Raising a lower bound a few operators at a time: 6 electrons in 5 orbitals of nitromethane with its C–H5, C–H6 and C–H7 bonds stretched to 1.40 Å

Nitromethane (CH₃NO₂, SMILES C[N+](=O)[O-], with its heavy atoms numbered from the left), with its C–H5, C–H6 and C–H7 bonds stretched from 1.09 to 1.40 Å. Bond lengths in Å: N–O3, N–O4 1.21. We keep 6 electrons in 5 delocalized RHF/6-31G orbitals, named by their main parts, and freeze the other 26. Filled in the mean field: 1 = sp(C→H5) − p(N) − p(O3) − p(O4), 2 = sp(C→H5) + s(H5) + p(N) + p(O3) + p(O4), 3 = p(O3) − p(O4). Empty: 4 = s(H5) + p(N) − p(O3) − p(O4), 5 = sp(C→H5) − s(H5) + p(N).

Let a_p and b_p remove an up and a down electron from orbital p, and E_pq = a_p†a_q + b_p†b_q. Then H = Σ h_pq E_pq + ½ Σ (pq|rs) (E_pq E_rs − δ_qr E_ps) is defined by these rounded integrals, with h_pq = h_qp and (pq|rs) = (qp|rs) = (rs|pq). Any others are set to zero. That can drop small repulsion integrals. With that and the rounding, this H is only a model of the active space. Energies are in millihartree.
h11 = −2433, h22 = −2099, h33 = −2082, h44 = −1977, h55 = −1552, h12 = 88, h14 = 148, h15 = 8, h24 = 14, h25 = −113, h45 = −115
(11|11) = 439, (11|22) = 323, (11|33) = 388, (11|44) = 449, (11|55) = 314, (22|22) = 478, (22|33) = 245, (22|44) = 301, (22|55) = 489, (33|33) = 502, (33|44) = 434, (33|55) = 216, (44|44) = 484, (44|55) = 291, (55|55) = 538
(12|12) = 89, (13|13) = 101, (14|14) = 107, (15|15) = 35, (23|23) = 36, (24|24) = 38, (25|25) = 127, (34|34) = 141, (35|35) = 9, (45|45) = 59
(11|12) = −55, (11|14) = −69, (11|15) = −16, (11|24) = 3, (11|25) = 40, (11|45) = 59, (22|12) = 95, (22|14) = −20, (22|15) = 8, (22|24) = 36, (22|25) = 13, (22|45) = −59, (33|12) = −95, (33|14) = 50, (33|15) = 10, (33|24) = −59, (33|25) = 9, (33|45) = 73, (44|12) = −79, (44|14) = −53, (44|15) = −22, (44|24) = −7, (44|25) = 22, (44|45) = 75, (55|12) = 109, (55|14) = −31, (55|15) = 5, (55|24) = 48, (55|25) = 7, (55|45) = −79
(12|14) = 8, (12|15) = 14, (12|24) = 24, (12|45) = −65, (13|23) = −60, (13|34) = 116, (13|35) = 29, (14|15) = 23, (14|24) = −37, (14|25) = −40, (14|45) = −22, (15|24) = −26, (15|25) = 46, (15|45) = −4, (23|34) = −71, (23|35) = −17, (24|25) = −29, (24|45) = −20, (25|45) = 28, (34|35) = 35

E₀ is the lowest energy of this finite-basis H for N↑ = 3 up and N↓ = 3 down electrons. Write u_p = a_p†a_p and d_p = b_p†b_p for the occupations. ⟨H⟩ is linear in the moments, the expectation values of normal-ordered products, which make up the reduced density matrices (RDMs). As H is real, we can take the state to be real, so that a product and its adjoint have the same moment. We also average every state over exchanging up and down, so that ⟨d1⟩ = ⟨u1⟩ and so on. Minimizing ⟨H⟩ over all values of the moments that meet a chosen set of necessary conditions is a semidefinite program, and gives a lower bound (the variational 2-RDM method, or bootstrap).

The N-representability conditions that we impose are:
- Sum rules: ⟨(N↑ − 3)X⟩ = ⟨(N↓ − 3)X⟩ = 0, where X is 1, a_p†a_q or b_p†b_q.
- Box bounds: a product of occupations has a moment between 0 and 1, and any other moment is within ±0.5.
- ⟨A†A⟩ ≥ 0 for each single operator A that is a product of one or two creators or annihilators.
- The square O†O has ⟨O†O⟩ ≥ 0 for every real combination O of the operators in a chosen basis, so that their moment matrix ⟨A†B⟩ is positive semidefinite. It has a block for each way of changing N↑ and N↓, up to exchanging them: a†a (with b†b and 1), a†b, aa, ba, a†a†, a†b†, a and a†. Complete blocks give the P (pair), Q (hole pair) and G (particle–hole) conditions.

This H is small enough to diagonalize, so we do that first. To make a trial state, we take the main kets of the exact lowest state, and optimize and round their amplitudes. This trial state, which we don't normalize, gives an upper bound. In its kets, pq creates the singlet pair a_p†b_q† + a_q†b_p†, and pp creates a_p†b_p†.
ψ = 200|11 22 33⟩ − 41|11 22 44⟩ − 23|11 33 55⟩ − 16|22 33 44⟩ + 8|12 33 55⟩ − 7|11 22 45⟩ + 7|11 24 33⟩ − 7|11 33 44⟩ + 7|11 33 45⟩ − 6|12 33 44⟩ − 6|14 22 33⟩ + 5|11 44 55⟩ − 5|22 33 55⟩ − 4|12 33 45⟩ − 4|22 33 45⟩ + 3|33 44 55⟩ − 2|12 44 55⟩ + 2|14 25 33⟩
Its energy is U ≈ −8506.300, and its correlation energy, counted from its first ket, is 69. The orbitals hold 1.98, 1.96, 1.92, 0.11 and 0.04 electrons, each rounded separately. By the gap we mean U minus the lower bound, and by a gain or loss a rise or fall of the lower bound. We also solve with complete blocks beforehand, and use that bound and E₀ to judge our progress and decide when to stop.

We start from 61 operators, and add 13 by a quick search that, after each solve, takes the candidate with the highest estimated gain per operator. That gives this basis:
Complete blocks: a†a, aa
Block a†b†: a1†b1†, a1†b2†, a1†b3†, a2†b2†, a2†b3†, a3†b3†, a3†b4†, a3†b5†, a4†b3†, a4†b4†, a4†b5†, a5†b4†, a5†b5†
The bound is then −8514.27.

At each step we look for single operators or small groups that would rule out the current minimizer, and shortlist them, mainly by cheap estimates that use ψ. We try each candidate by solving again, and keep the one that raises the bound most per operator. Those that we show or work through are picked afterwards: the winner, and a sample that favours large gains and violations. Choices are made before rounding, and ties or very near ties are broken arbitrarily. Gains, losses and computed bounds follow from the rounded gaps, so a very small gain or loss shows as zero. Moments, matrix entries, weights and other diagnostics are each rounded from unrounded values, so they can disagree in the last digits, or show as zero when small. Numbers are computed in floating point unless they are called proved. Proved bounds are rounded outwards, and the windows between them come from the printed numbers, as do percentages. By the minimizer we mean the optimal moments, taken near their analytic centre if they aren't unique.

In tables, O combines the new operators, and perhaps some already in the basis, so that its square has a negative average at the minimizer.

Steps 1 and 2, showing only what we keep:
step | gap | add | O | ⟨O†O⟩ | in ψ | gain
1 | 7.97 | a3†b1† | a3†b1† + 0.6 a1†b3† + 0.6 a4†b3† + 0.4 a3†b5† | −0.010 | 0.0069 | 1.27
2 | 6.70 | a2†b1† | a1†b2† + a2†b1† + 0.9 a2†b2† + 0.2 a5†b5† − 0.1 a4†b5† − 0.1 a5†b4† | −0.018 | 0.0019 | 1.24

The dual solution is a certificate: it writes ⟨H⟩ as the bound plus nonnegative terms, such as weighted squares. A term's slack is its value in ψ, so the slacks add up to the gap and show where the bound, or ψ, falls short. In a tight certificate, an operator's square can therefore have a large weight only if the operator nearly annihilates ψ. A certificate's split into squares isn't unique, so squares that we quote in different places can come from different splits. If a square averages to −v at the minimizer, forcing it up to zero should raise the bound by about kv²/2, where k is its stiffness. A new operator often gains more than that, since it allows other squares too. One extra solve gives the stiffness of every square: 1/k = gᵀ(∇²Φ)⁻¹g, where g is the gradient of that average with respect to the independent moments, and Φ = −μ Σ log det is the interior-point solver's barrier, summed over the blocks and scalar inequalities, at the central path's point with μ = gap/200.

Step 3. The gap is 5.46. We try 17 candidates, and show 10.
Slack in each block or other part of the certificate, leaving out any that rounds to zero: single operators 0.5, a†a 3.9, a†b† 1.1.
(a) The minimizer has ⟨u3d3⟩ = 0.938 (0.958 in ψ) and ⟨a2†b4†b3a3⟩ = 0.015 (0.007 in ψ; coefficient −284 in ⟨H⟩, counting every term with this moment). For A = a3†b3†, B = a2†b4†, C = a4†b4† and D = a4†b5†,
⟨A†A⟩ = 1 − 2⟨u3⟩ + ⟨u3d3⟩ = 0.0435
⟨A†B⟩ = ⟨a2†b4†b3a3⟩ = 0.0153, ⟨B†B⟩ = 1 − ⟨u2⟩ − ⟨u4⟩ + ⟨u2d4⟩ = 0.007
⟨A†C⟩ = ⟨a3†b3†b4a4⟩ = −0.191, ⟨B†C⟩ = −⟨a2†a4⟩ + ⟨d4a2†a4⟩ = −0.033, ⟨C†C⟩ = 1 − 2⟨u4⟩ + ⟨u4d4⟩ = 0.91
⟨A†D⟩ = ⟨a3†b3†b5a4⟩ = −0.040, ⟨B†D⟩ = ⟨a2†b4†b5a4⟩ = 0.017, ⟨C†D⟩ = −⟨a4†a5⟩ + ⟨d4a4†a5⟩ = 0.01, ⟨D†D⟩ = 1 − ⟨u4⟩ − ⟨u5⟩ + ⟨u4d5⟩ = 0.93
So O = A − 0.8B + 0.2C + 0.06D has ⟨O†O⟩ = −0.0088, against 0.012 in ψ.
Adding a2†b4† would give the enlarged matrix the lowest eigenvalue −0.0075, whose eigenvector's square has stiffness 8100, which suggests a gain of 0.23. It gains 0.38.
(b) The minimizer has ⟨u4⟩ = 0.069 (0.054 in ψ) and ⟨a2†b3†b2a3⟩ = −0.008 (0.000 in ψ; coefficient 72 in ⟨H⟩). For A = a3†b2†, B = a3†b4† and C = a2†b3†,
⟨A†A⟩ = 1 − ⟨u2⟩ − ⟨u3⟩ + ⟨u2d3⟩ = 0.010
⟨A†B⟩ = −⟨a2†a4⟩ + ⟨d3a2†a4⟩ = 0.0079, ⟨B†B⟩ = 1 − ⟨u3⟩ − ⟨u4⟩ + ⟨u3d4⟩ = 0.009
⟨A†C⟩ = ⟨a2†b3†b2a3⟩ = −0.0078, ⟨B†C⟩ = ⟨a2†b3†b4a3⟩ = 0.0064, ⟨C†C⟩ = 1 − ⟨u2⟩ − ⟨u3⟩ + ⟨u2d3⟩ = 0.010
So O = A − B + 0.9C has ⟨O†O⟩ = −0.014, against 0.0023 in ψ.
Adding a3†b2† would give eigenvalue −0.0088 and stiffness 8300, so we expect 0.32. It gains 1.21.
Gains from other candidates: a1†a4† and a1†a5† → 0.22; a1†b5† → 0.04; a2†b4† and a4†b2† → 0.39; a2†b4†, a4†b2† and a5†b2† → 0.40; a2†b5† → 0.16; a5†b1† → 0.04; a5†b2† → 0.16; a5†b3† → 0.76.
We keep a3†b2†. Since a3†b2† puts an electron into the nearly full orbital 2, it nearly annihilates ψ, and its square averages to only 0.0007 there. The new certificate has a3†b2† in the square of a3†b1† + 0.81 a4†b3† + 0.76 a1†b3† + 0.67 a3†b4† − 0.55 a3†b2† + …, with weight 144, and its cross terms with a3†b2† supply −106 of the coefficient −236 of ⟨d3a2†a4⟩ in ⟨H⟩.

Step 4. The gap is 4.25. We try 16 candidates, and show 8.
Terms with most slack, taking at most one from each block: the square of u5 + d5 + 0.93 u2 − 1.75 + … with weight 158 has 1.0; the square of a1†b1† + 0.7 a3†b3† + 0.41 a2†b2† + 0.26 a4†b4† + … with weight 237 has 0.39.
The off-diagonal moments that lower the minimizer's energy most, relative to ψ, are ⟨a1†a4⟩ = −0.030 (−0.025 in ψ; coefficient 592 in ⟨H⟩), ⟨a2†b4†b3a3⟩ = 0.017 (0.007 in ψ; coefficient −284 in ⟨H⟩) and ⟨a1†b1†b5a4⟩ = −0.047 (−0.019 in ψ; coefficient 92 in ⟨H⟩).
The minimizer has ⟨a2†b5†b3a3⟩ = −0.008 (0.001 in ψ; coefficient −68 in ⟨H⟩) and ⟨u3d3⟩ = 0.943 (0.958 in ψ). For A = a3†b3†, B = a5†b2† and C = a4†b4†,
⟨A†A⟩ = 1 − 2⟨u3⟩ + ⟨u3d3⟩ = 0.044
⟨A†B⟩ = ⟨a2†b5†b3a3⟩ = −0.0076, ⟨B†B⟩ = 1 − ⟨u2⟩ − ⟨u5⟩ + ⟨u2d5⟩ = 0.003
⟨A†C⟩ = ⟨a3†b3†b4a4⟩ = −0.195, ⟨B†C⟩ = ⟨a2†b5†b4a4⟩ = −0.001, ⟨C†C⟩ = 1 − 2⟨u4⟩ + ⟨u4d4⟩ = 0.92
So O = A + B + 0.2C has ⟨O†O⟩ = −0.010, against 0.010 in ψ.
Adding a5†b2† would give eigenvalue −0.0076 and stiffness 4300, so we expect 0.12. It gains 0.11.
Other candidates:
add | lowest eigenvector of the enlarged matrix | eigenvalue −v | eigenvector's square in ψ | k | kv²/2 | gain
a1†a4†, a1†a5† | 0.9 a1†a4† + 0.5 a1†a5† | −0.0033 | 0.0032 | 32000 | 0.17 | 0.23
a2†b4† | 0.8 a3†b3† − 0.5 a2†b4† − 0.2 a1†b2† + 0.2 a4†b4† + … | −0.0074 | 0.0045 | 11000 | 0.30 | 0.49
a2†b4†, a4†b2†, a5†b2† | 0.7 a3†b3† + 0.4 a5†b2† − 0.4 a2†b4† − 0.3 a4†b2† + … | −0.015 | 0.0027 | 3400 | 0.38 | 0.58
a2†b5† | 0.7 a3†b3† + 0.7 a2†b5† + 0.2 a4†b4† − 0.1 a2†b1† + … | −0.0076 | 0.0023 | 4300 | 0.12 | 0.11
a2†b5†, a4†b2† | 0.7 a3†b3† + 0.5 a2†b5† − 0.4 a4†b2† − 0.2 a2†b1† + … | −0.012 | 0.0038 | 4400 | 0.32 | 0.56
a4†b2† | 0.8 a3†b3† − 0.5 a4†b2† − 0.2 a2†b1† + 0.2 a4†b4† + … | −0.0074 | 0.0045 | 11000 | 0.30 | 0.49
a5†b3† | 0.5 a1†b3† + 0.5 a3†b1† + 0.4 a3†b4† + 0.2 a5†b3† + … | −0.0013 | 0.00094 | 210000 | 0.18 | 0.36
We keep a2†b4†. Since a2†b4† puts an electron into the nearly full orbital 2, it nearly annihilates ψ, and its square averages to only 0.016 there. The new certificate has a2†b4† in the square of a3†b3† − 0.4 a1†b2† + 0.38 a1†b1† − 0.13 a2†b4† + …, with weight 261, and its cross terms with a2†b4† supply −67 of the coefficient −284 of ⟨a2†b4†b3a3⟩ in ⟨H⟩.

Step 5. The gap is 3.76. We try 15 candidates, and show 6.
The minimizer has ⟨u3d3⟩ = 0.948 (0.958 in ψ) and ⟨a2†b5†b3a3⟩ = 0.006 (0.001 in ψ; coefficient −68 in ⟨H⟩). For A = a5†b2†, B = a3†b3† and C = a4†b4†,
⟨A†A⟩ = 1 − ⟨u2⟩ − ⟨u5⟩ + ⟨u2d5⟩ = 0.0015
⟨A†B⟩ = ⟨a2†b5†b3a3⟩ = 0.0057, ⟨B†B⟩ = 1 − 2⟨u3⟩ + ⟨u3d3⟩ = 0.0449
⟨A†C⟩ = ⟨a2†b5†b4a4⟩ = −0.002, ⟨B†C⟩ = ⟨a3†b3†b4a4⟩ = −0.199, ⟨C†C⟩ = 1 − 2⟨u4⟩ + ⟨u4d4⟩ = 0.93
So O = A − 0.9B − 0.2C has ⟨O†O⟩ = −0.0060, against 0.0052 in ψ.
Adding a5†b2† would give eigenvalue −0.0052 and stiffness 5400, so we expect 0.07. It gains 0.07.
Other candidates:
add | eigenvector | −v | in ψ | k | kv²/2 | gain
a1†a4†, a1†a5† | 0.9 a1†a4† + 0.5 a1†a5† | −0.0016 | 0.0030 | 36000 | 0.05 | 0.05
a1†a4†, a1†a5†, a2†a4† | 0.8 a1†a4† + 0.5 a1†a5† − 0.3 a2†a4† | −0.0022 | 0.00089 | 37000 | 0.09 | 0.12
a1†b4† | 0.7 a1†b4† + 0.6 a3†b3† + 0.2 a2†b2† − 0.2 a1†b1† + … | −0.0051 | 0.0016 | 17000 | 0.22 | 0.64
a4†b1† | 0.7 a4†b1† + 0.5 a3†b3† − 0.2 a2†b4† + 0.2 a2†b2† + … | −0.0055 | 0.0034 | 14000 | 0.21 | 0.45
a4†b1†, a5†b2† | 0.6 a4†b1† − 0.6 a5†b2† + 0.5 a3†b3† + 0.1 a2†b2† + … | −0.0092 | 0.00032 | 3400 | 0.14 | 0.47
We keep a1†b4†.

Step 6. The gap is 3.12. We try 12 candidates, and show 7.
Slack by part: a†a 2.34, a†b† 0.78.
The minimizer has ⟨u4⟩ = 0.059 (0.054 in ψ) and ⟨a1†b4†b5a2⟩ = 0.0053 (0.0035 in ψ; coefficient −260 in ⟨H⟩). For A = a1†b4† and B = a2†b5†,
⟨A†A⟩ = 1 − ⟨u1⟩ − ⟨u4⟩ + ⟨u1d4⟩ = 0.0022
⟨A†B⟩ = ⟨a1†b4†b5a2⟩ = 0.0053, ⟨B†B⟩ = 1 − ⟨u2⟩ − ⟨u5⟩ + ⟨u2d5⟩ = 0.0020
So O = A − B has ⟨O†O⟩ = −0.0064, against 0.0023 in ψ.
Adding a2†b5† would give eigenvalue −0.0056 and stiffness 3500, so we expect 0.05. It gains 0.06.
Other candidates:
add | eigenvector | −v | in ψ | k | kv²/2 | gain
a1†a4†, a1†a5†, a2†a4† | 0.8 a1†a4† + 0.5 a1†a5† − 0.3 a2†a4† | −0.0025 | 0.00080 | 45000 | 0.14 | 0.13
a4†b1† | 0.7 a4†b1† + 0.4 a3†b3† − 0.3 a2†b4† + 0.3 a2†b1† + … | −0.00081 | 0.0034 | 43000 | 0.01 | 0.04
a4†b1†, a5†b2† | 0.7 a5†b2† − 0.6 a4†b1† − 0.3 a1†b1† − 0.2 a1†b4† + … | −0.0060 | 0.00040 | 3800 | 0.07 | 0.12
a5†b1† | 0.6 a5†b1† − 0.5 a3†b3† + 0.4 a1†b4† + 0.2 a2†b1† + … | −0.0019 | 0.0043 | 18000 | 0.03 | 0.07
a5†b2† | 0.7 a5†b2† − 0.4 a1†b1† − 0.4 a1†b4† + 0.3 a2†b1† + … | −0.0035 | 0.0025 | 6900 | 0.04 | 0.04
a5†b3† | 0.5 a1†b3† + 0.5 a3†b1† + 0.4 a3†b4† + 0.1 a5†b3† + … | −0.00072 | 0.00037 | 540000 | 0.14 | 0.22
We keep a5†b3†.

Step 7. The gap is 2.901. We try 12 candidates, and show 7.
Terms with most slack: the square of u5 + d5 + 0.91 u2 − 1.62 + … with weight 161 has 0.8; the square of a1†b1† − 0.45 a1†b4† + 0.24 a2†b2† − 0.23 a2†b1† + … with weight 259 has 0.36.
The minimizer has ⟨u4⟩ = 0.059 (0.054 in ψ) and ⟨d1a2†a4⟩ = 0.026 (0.031 in ψ; coefficient 12 in ⟨H⟩). For A = a4†b1†, B = a2†b4†, C = a3†b3† and D = a2†b1†,
⟨A†A⟩ = 1 − ⟨u1⟩ − ⟨u4⟩ + ⟨u1d4⟩ = 0.00199
⟨A†B⟩ = ⟨a1†b4†b2a4⟩ = 0.00171, ⟨B†B⟩ = 1 − ⟨u2⟩ − ⟨u4⟩ + ⟨u2d4⟩ = 0.0089
⟨A†C⟩ = ⟨a1†b4†b3a3⟩ = −0.00797, ⟨B†C⟩ = ⟨a2†b4†b3a3⟩ = 0.0068, ⟨C†C⟩ = 1 − 2⟨u3⟩ + ⟨u3d3⟩ = 0.0457
⟨A†D⟩ = −⟨a2†a4⟩ + ⟨d1a2†a4⟩ = 0.0005, ⟨B†D⟩ = −⟨a1†a4⟩ + ⟨d2a1†a4⟩ = 0.0001, ⟨C†D⟩ = ⟨a1†b2†b3a3⟩ = −0.0082, ⟨D†D⟩ = 1 − ⟨u1⟩ − ⟨u2⟩ + ⟨u1d2⟩ = 0.009
So O = A − 0.4B + 0.3C + 0.2D has ⟨O†O⟩ = −0.00070, against 0.0057 in ψ.
Adding a4†b1† would give eigenvalue −0.0013 and stiffness 12000, so we expect 0.010. It gains 0.040.
Other candidates:
add | eigenvector | −v | in ψ | k | kv²/2 | gain
a1†a4†, a1†a5† | 0.9 a1†a4† + 0.5 a1†a5† | −0.0015 | 0.0030 | 41000 | 0.046 | 0.044
a1†a4†, a1†a5†, a2†a4† | 0.8 a1†a4† + 0.5 a1†a5† − 0.3 a2†a4† | −0.0023 | 0.00081 | 44000 | 0.12 | 0.111
a1†a4†, a1†a5†, a4†a5† | 0.9 a1†a4† + 0.5 a1†a5† − 0.016 a4†a5† | −0.0017 | 0.0030 | 37000 | 0.053 | 0.053
a1†b5† | 0.6 a1†b4† + 0.6 a1†b5† − 0.4 a1†b1† + 0.2 a1†b2† + … | −0.0019 | 0.0020 | 20000 | 0.036 | 0.097
a2†b5† | 0.7 a2†b5† − 0.6 a1†b4† − 0.3 a1†b1† − 0.2 a3†b3† + … | −0.0056 | 0.00029 | 3500 | 0.055 | 0.060
a5†b2† | 0.7 a5†b2† − 0.4 a1†b1† − 0.3 a1†b4† + 0.3 a2†b1† + … | −0.0037 | 0.0025 | 6600 | 0.045 | 0.054
We keep a1†b5†. The new certificate has a1†b5† in the square of a1†b1† − 0.82 a1†b4† − 0.75 a1†b2† − 0.24 a1†b5† + …, with weight 103, and its cross terms with a1†b5† supply 41 of the coefficient 236 of ⟨d1a4†a5⟩ in ⟨H⟩.

Step 8. The gap is 2.804. We try 12 candidates, and show 7.
(a) The minimizer has ⟨u4⟩ = 0.059 (0.054 in ψ). For A = a1†a4†, B = a1†a5† and C = a2†a4†,
⟨A†A⟩ = 1 − ⟨u1⟩ − ⟨u4⟩ + ⟨u1u4⟩ = 0.0004
⟨A†B⟩ = −⟨a4†a5⟩ + ⟨u1a4†a5⟩ = −0.0027, ⟨B†B⟩ = 1 − ⟨u1⟩ − ⟨u5⟩ + ⟨u1u5⟩ = 0.005
⟨A†C⟩ = −⟨a1†a2⟩ + ⟨u4a1†a2⟩ = 0.0021, ⟨B†C⟩ = ⟨a1†a5†a4a2⟩ = 0.0030, ⟨C†C⟩ = 1 − ⟨u2⟩ − ⟨u4⟩ + ⟨u2u4⟩ = 0.009
So O = A + 0.6B − 0.4C has ⟨O†O⟩ = −0.0027, against 0.00081 in ψ.
Adding a1†a4†, a1†a5† and a2†a4† would give eigenvalue −0.0019 and stiffness 61000, so we expect 0.11. They gain 0.125.
(b) The minimizer has ⟨a1†b4†b5a2⟩ = 0.0070 (0.0035 in ψ; coefficient −260 in ⟨H⟩) and ⟨u4⟩ = 0.059 (0.054 in ψ). For A = a5†b2† and B = a4†b1†,
⟨A†A⟩ = 1 − ⟨u2⟩ − ⟨u5⟩ + ⟨u2d5⟩ = 0.001
⟨A†B⟩ = ⟨a1†b4†b5a2⟩ = 0.0070, ⟨B†B⟩ = 1 − ⟨u1⟩ − ⟨u4⟩ + ⟨u1d4⟩ = 0.002
So O = A − 0.9B has ⟨O†O⟩ = −0.010, against 0.0022 in ψ.
Adding a4†b1† and a5†b2† would give eigenvalue −0.0069 and stiffness 8300, so we expect 0.20. They gain 0.247, and separately they gain 0.043 and 0.030.
(c) The minimizer has ⟨a1†b4†b5a2⟩ = 0.0070 (0.0035 in ψ; coefficient −260 in ⟨H⟩) and ⟨u4⟩ = 0.059 (0.054 in ψ). For A = a2†b5† and B = a1†b4†,
⟨A†A⟩ = 1 − ⟨u2⟩ − ⟨u5⟩ + ⟨u2d5⟩ = 0.001
⟨A†B⟩ = ⟨a1†b4†b5a2⟩ = 0.0070, ⟨B†B⟩ = 1 − ⟨u1⟩ − ⟨u4⟩ + ⟨u1d4⟩ = 0.002
So O = A − 0.9B has ⟨O†O⟩ = −0.010, against 0.0022 in ψ.
Adding a2†b5† would give eigenvalue −0.0068 and stiffness 8300, so we expect 0.19. It gains 0.245.
Gains from other candidates: a1†b5, a4†b4 and a4†b5 → 0.015; a4†b2† → 0.087; a5†b1† → 0.040; a5†b2† → 0.030.
We keep a2†b5†.

Step 9. The gap is 2.559. We try 24 candidates, and show 10.
add | eigenvector | −v | in ψ | k | kv²/2 | gain
a1†b5, a3†b3, a4†b4 | 0.7 a3†b3 − 0.5 a1†b5 − 0.5 a4†b4 | −0.0031 | 0.0016 | 4300 | 0.021 | 0.012
a2†b5, a3†b3 | a3†b3 − 0.3 a2†b5 | −0.0010 | 0.0012 | 4800 | 0.002 | 0.003
a2†b5, a3†b3, a4†b4 | 0.7 a3†b3 − 0.5 a4†b4 − 0.5 a2†b5 | −0.0039 | 0.0048 | 2200 | 0.017 | 0.012
a3†b3, a5†b5 | 0.9 a3†b3 − 0.5 a5†b5 | −0.0011 | 0.0010 | 1300 | 0.001 | 0.001
a4†b4, a4†b5, a5†b5 | 0.7 a4†b5 − 0.6 a5†b5 + 0.4 a4†b4 | −0.0037 | 0.0045 | 870 | 0.006 | 0.002
a1†a4†, a1†a5†, a2†a4† | 0.9 a1†a4† − 0.3 a2†a4† + 0.3 a1†a5† | −0.00084 | 0.00034 | 140000 | 0.049 | 0.049
a1†a4†, a2†a4† | a1†a4† − 0.2 a2†a4† | −0.00053 | 0.0011 | 91000 | 0.013 | 0.010
a4†b1† | 0.6 a4†b1† − 0.5 a2†b5† + 0.4 a1†b4† − 0.2 a2†b4† + … | −0.0010 | 0.0032 | 21000 | 0.011 | 0.030
a4†b2† | 0.6 a1†b5† − 0.5 a3†b3† + 0.4 a4†b2† + 0.3 a2†b1† + … | −0.00090 | 0.0064 | 16000 | 0.006 | 0.041
a5†b1† | 0.6 a3†b3† − 0.5 a5†b1† − 0.4 a2†b4† − 0.3 a1†b1† + … | −0.00073 | 0.0036 | 49000 | 0.013 | 0.040
We keep a4†b2†.

Step 10. The gap is 2.518. We try 22 candidates, and show 4.
Gains from some candidates: a4†b4, a4†b5 and a5†b5 → 0.004; a1†a4†, a1†a5† and a2†a4† → 0.048; a4†b1† → 0.026; a5†b1† → 0.006.
A larger group can help where its members can't. So when progress is slow, we may also add many of a block's operators at once, and repeatedly drop those that the certificate needs least. Of the groups along the way that are small enough for one step (never over 14) and keep over 15% of the gain that the pruning starts with, we take the one that gains most per operator. Blocks that are hardly violated or lack fewer than four operators are left out. A dash means that the operators added gain too little to be worth pruning, or that pruning left no such group.
block | lowest eigenvalue if complete | missing operators | gain from all | group left by pruning | its gain | per operator
a†b | −0.025 | 25 | 0.801 | a1†b4, a1†b5, a2†b4, a2†b5, a3†b3, a3†b4, a3†b5, a4†b1, a4†b2, a4†b3, a5†b1, a5†b3 | 0.450 | 0.038
ba | −0.010 | 25 | 0.087 | b1a1, b2a1, b1a2, b2a2, b4a2, b3a3, b2a4, b4a4, b5a4, b4a5, b5a5 | 0.083 | 0.0075
a†a† | −0.0012 | 10 | 0.164 | a1†a4†, a1†a5†, a2†a4†, a2†a5†, a4†a5† | 0.148 | 0.030
We keep a1†b4, a1†b5, a2†b4, a2†b5, a3†b3, a3†b4, a3†b5, a4†b1, a4†b2, a4†b3, a5†b1 and a5†b3.

Step 11. The gap is 2.068. We try 22 candidates, and show 10.
Terms with most slack: the square of u5 + d5 + 0.9 u2 − 1.44 + … with weight 135 has 0.6; the square of a1†b1† + 0.84 a3†b3† − 0.51 a1†b4† + 0.43 a2†b2† + … with weight 182 has 0.23.
(a) The minimizer has ⟨a2†b4†b5a4⟩ = 0.016 (0.001 in ψ; coefficient −80 in ⟨H⟩). For A = a2†b5, B = a4†b4, C = a5†b4 and D = a5†b2,
⟨A†A⟩ = ⟨u5⟩ − ⟨u2d5⟩ = 0.017
⟨A†B⟩ = −⟨a2†b4†b5a4⟩ = −0.0157, ⟨B†B⟩ = ⟨u4⟩ − ⟨u4d4⟩ = 0.010
⟨A†C⟩ = −⟨a2†b4†b5a5⟩ = 0.000, ⟨B†C⟩ = −⟨d4a4†a5⟩ = −0.009, ⟨C†C⟩ = ⟨u4⟩ − ⟨u4d5⟩ = 0.04
⟨A†D⟩ = −⟨a2†b2†b5a5⟩ = 0.115, ⟨B†D⟩ = −⟨a2†b4†b5a4⟩ = −0.016, ⟨C†D⟩ = ⟨a2†a4⟩ − ⟨d5a2†a4⟩ = 0.03, ⟨D†D⟩ = ⟨u2⟩ − ⟨u2d5⟩ = 0.97
So O = A + 0.9B + 0.2C − 0.1D has ⟨O†O⟩ = −0.016, against 0.0060 in ψ.
Adding a4†b4, a5†b2 and a5†b4 would give eigenvalue −0.012 and stiffness 3100, so we expect 0.22. They gain 0.203, and separately they gain 0.035, 0.003 and 0.046.
(b) The minimizer has ⟨a3†b5†b3a5⟩ = 0.005 (0.000 in ψ; coefficient 18 in ⟨H⟩). For A = a3†b3 and B = a5†b5,
⟨A†A⟩ = ⟨u3⟩ − ⟨u3d3⟩ = 0.0004
⟨A†B⟩ = −⟨a3†b5†b3a5⟩ = −0.0054, ⟨B†B⟩ = ⟨u5⟩ − ⟨u5d5⟩ = 0.005
So O = A + 0.7B has ⟨O†O⟩ = −0.0047, against 0.0019 in ψ.
Adding a5†b5 would give eigenvalue −0.0036 and stiffness 1000, so we expect 0.006. It gains 0.015.
Gains from other candidates: a2†b2 → 0.002; a4†b4 → 0.035; a4†b4 and a5†b2 → 0.152; a4†b5 → 0.010; a5†b2 → 0.003; a1†a4†, a1†a5† and a2†a4† → 0.074; a3†a4† and a3†a5† → 0.005; a4†b1† → 0.066.
We keep a4†b4 and a5†b2. To see why a2†b5 and a5†b2 go together, note that a2†b5|11 33 55⟩ = −a5†b2|11 22 33⟩. These kets have amplitudes −23 and 200 in ψ, so they cancel in a2†b5 − 0.12 a5†b2. Its square averages to 0.0032 in ψ, against 0.016 for a2†b5 alone. The new certificate has a5†b2 in the square of a2†b5 + 0.46 a1†b5 − 0.29 a2†b4 − 0.15 a5†b2 + …, with weight 82.

At step 9 we also tried adding many operators at once and pruning them, but got no better small group. With 23 operators added, the bound is −8508.216 and the gap is 1.916. We stop here to keep the program small.

To judge what completing one block would gain, we can add up kv²/2 over the negative eigenvectors that it would have at the last minimizer:
block | lowest eigenvalue | Σ kv²/2 | gain
a†b | −0.0075 | 0.13 | 0.199
ba | −0.015 | 0.18 | 0.148
a†a† | −0.0012 | 0.018 | 0.189
a†b† | −0.00077 | 0.035 | 0.114
Completing every block, which gives all of P, Q and G, would leave a gap of 1.276. Adding the T1 and T2 conditions as well, ⟨O†O + OO†⟩ ≥ 0 for every cubic O, would leave 0.607.

The sum-of-squares certificate for the conditions that we chose, rounded to rational numbers and verified in exact arithmetic, proves E₀ ≥ −8508.216. These are some of its main squares:
weight | operator | slack
313 | a3†b3† + 0.52 a1†b1† + 0.36 a1†b4† − 0.28 a2†b1† + … | 0.16
307 | u5 + 0.83 u2 + 0.52 a1†a2 − 0.76 + … | 0.33
301 | d5 + 0.82 d2 + 0.51 b1†b2 − 0.67 + … | 0.29
263 | b2†b5 + 0.47 a2†a5 + 0.46 b1†b5 − 0.2 b1†b4 + … | 0.19
206 | a2†a5 + 0.47 a1†a5 − 0.22 d3 − 0.21 d2 + … | 0.09
167 | a3†b4 + 0.31 a3†b5 − 0.22 a4†b3 − 0.04 a5†b3 | 0.03
Note that u2|11 22 33⟩ = |11 22 33⟩. So this ket of ψ is annihilated by u2 − 1. Its square averages to 0.021 in ψ, against 1.0 for u2 alone.

With the trial state, we have proved −8508.216 ≤ E₀ ≤ −8506.299, a window of 1.917, or 2.8% of ψ's correlation energy. Our earlier diagonalization gave E₀ ≈ −8506.906, so the lower bound is off by 1.310 and the upper by 0.607.